Slowest relaxation of a stirred mixture of 3 species

N particles react by
2A ⇌ 2B, k = 1 forward, 1 back
A + B ⇌ A + C, k = 6 forward, 3 back
A + C ⇌ B + C, k = 1 forward, 1 back
A + C ⇌ 2C, k = 4 forward, 2 back
B + C ⇌ 2C, k = 2 forward, 1 back
at rates k·nn′/N, or k·n(n − 1)/N for like reactants. Bound the master equation's least nonzero decay rate Δ, over all compositions, as N → ∞.

All bounds are rounded outwards (lower ones down, upper ones up). The percentage width comes from the printed bounds.

Write dp/dt = −Hp/N. Detailed balance holds at A:B:C = 1:1:2, so H is similar to a sum of positive terms hᵢⱼ, one for each pair of particles. Two particles: H = [[2,−2], [−2,2]] on AA,BB; H = [[6,−3,0,0], [−6,8,−1,−4], [0,−1,3,−2], [0,−4,−2,6]] on AB,AC,BC,CC. So a pair term has norm at most 12.918.

Upper bounds. The fractions obey a′ = −2a² − 5ac + 2b² + bc + 2c², b′ = 2a² − 6ab + 4ac − 2b² − 3bc + c², c′ = 6ab + ac + 2bc − 3c². Near an equilibrium, linear observables are eigenfunctions up to an error of order 1/√N, so each nonzero eigenvalue x of the linearized dynamics is at least Δ. Its matrix is minus the Jacobian. For example, by composition A:B:C,
1:1:2 has [[14,−6,−4], [−6,16,−5], [−8,−10,9]]/4, x(4x² − 39x + 94) = 0, so Δ ≤ (39 − √17)/8 ≤ 4.3597.

Lower bounds. H² sums products of pair terms that coincide (≥ 0), share one particle (T) or are disjoint (R ≥ 0). If T + tR ≥ κH for n particles and some fixed t, averaging over the n-subsets of N particles gives T + tR(n − 3)/(N − 3) ≥ κH(N − 2)/(n − 2). For large N the left side is at most H², so Δ ≥ κ/(n − 2). For n = 3, κ is the least generalized eigenvalue away from the zero mode. On the class of connected states on which H acts:
AAA,AAB,AAC,ABB,ABC,ACC,BBB,BBC,BCC,CCC: H = [[6,0,0,−2,0,0,0,0,0,0], [0,14,−6,0,0,0,−6,0,0,0], [0,−12,18,0,−1,−4,0,−2,0,0], [−6,0,0,14,−3,0,0,0,0,0], [0,0,−2,−12,17,−8,0,−2,−4,0], [0,0,−8,0,−8,22,0,0,−2,−12], [0,−2,0,0,0,0,6,0,0,0], [0,0,−2,0,−1,0,0,8,−2,0], [0,0,0,0,−4,−2,0,−4,12,−6], [0,0,0,0,0,−8,0,0,−4,18]], T = [[24,0,0,−32,6,0,0,0,0,0], [0,164,−108,0,3,12,−96,12,0,0], [0,−216,228,12,2,−98,72,−42,16,48], [−96,0,6,128,−51,24,0,0,0,0], [72,12,4,−204,242,−198,0,−24,−48,84], [0,48,−196,96,−198,426,0,40,18,−306], [0,−32,12,0,0,0,24,0,0,0], [0,24,−42,0,−12,20,0,42,−22,12], [0,0,32,0,−48,18,0,−44,112,−114], [0,0,64,0,56,−204,0,16,−76,276]], κ = −1.156
That proves nothing.

Lower bounds on Δ as n grows. Knabe's version uses only the n-particle gap ε and the pair term's norm, and the other columns are κ/(n − 2):
n | largest matrix | gap ε of H ≥ | Knabe (ε − 12.918)/(n − 2) | t = 0 | t = 1 | t = 100 | seconds
3 | 10 | 3.899 | none | fails (≈ −1.2) | fails (≈ −1.2) | fails (≈ −1.2) | 0.02
4 | 15 | 8.482 | none | fails (≈ −0.068) | 1.79 | 4 | 0.03
5 | 21 | 14.23 | 0.437 | 1.56 | 2.85 | 4.333 | 0.03
7 | 36 | 23.44 | 2.1044 | 2.25 | 3.47 | 4.347 | 0.03
10 | 66 | 36.72 | 2.97 | 2.61 | 3.80 | 4.3526 | 0.04
15 | 136 | 58.64 | 3.51 | 2.84 | 4.01 | 4.3555 | 0.09
25 | 351 | 102.3 | 3.88 | 2.99 | 4.16 | 4.3573 | 0.6

So 4.3573 ≤ Δ ≤ 4.3597, a width of 0.055% of the upper bound. A worst state (uncertified) at n = 25, t = 100 has mean composition 26:24:50%, against 25:25:50% for the best equilibrium above.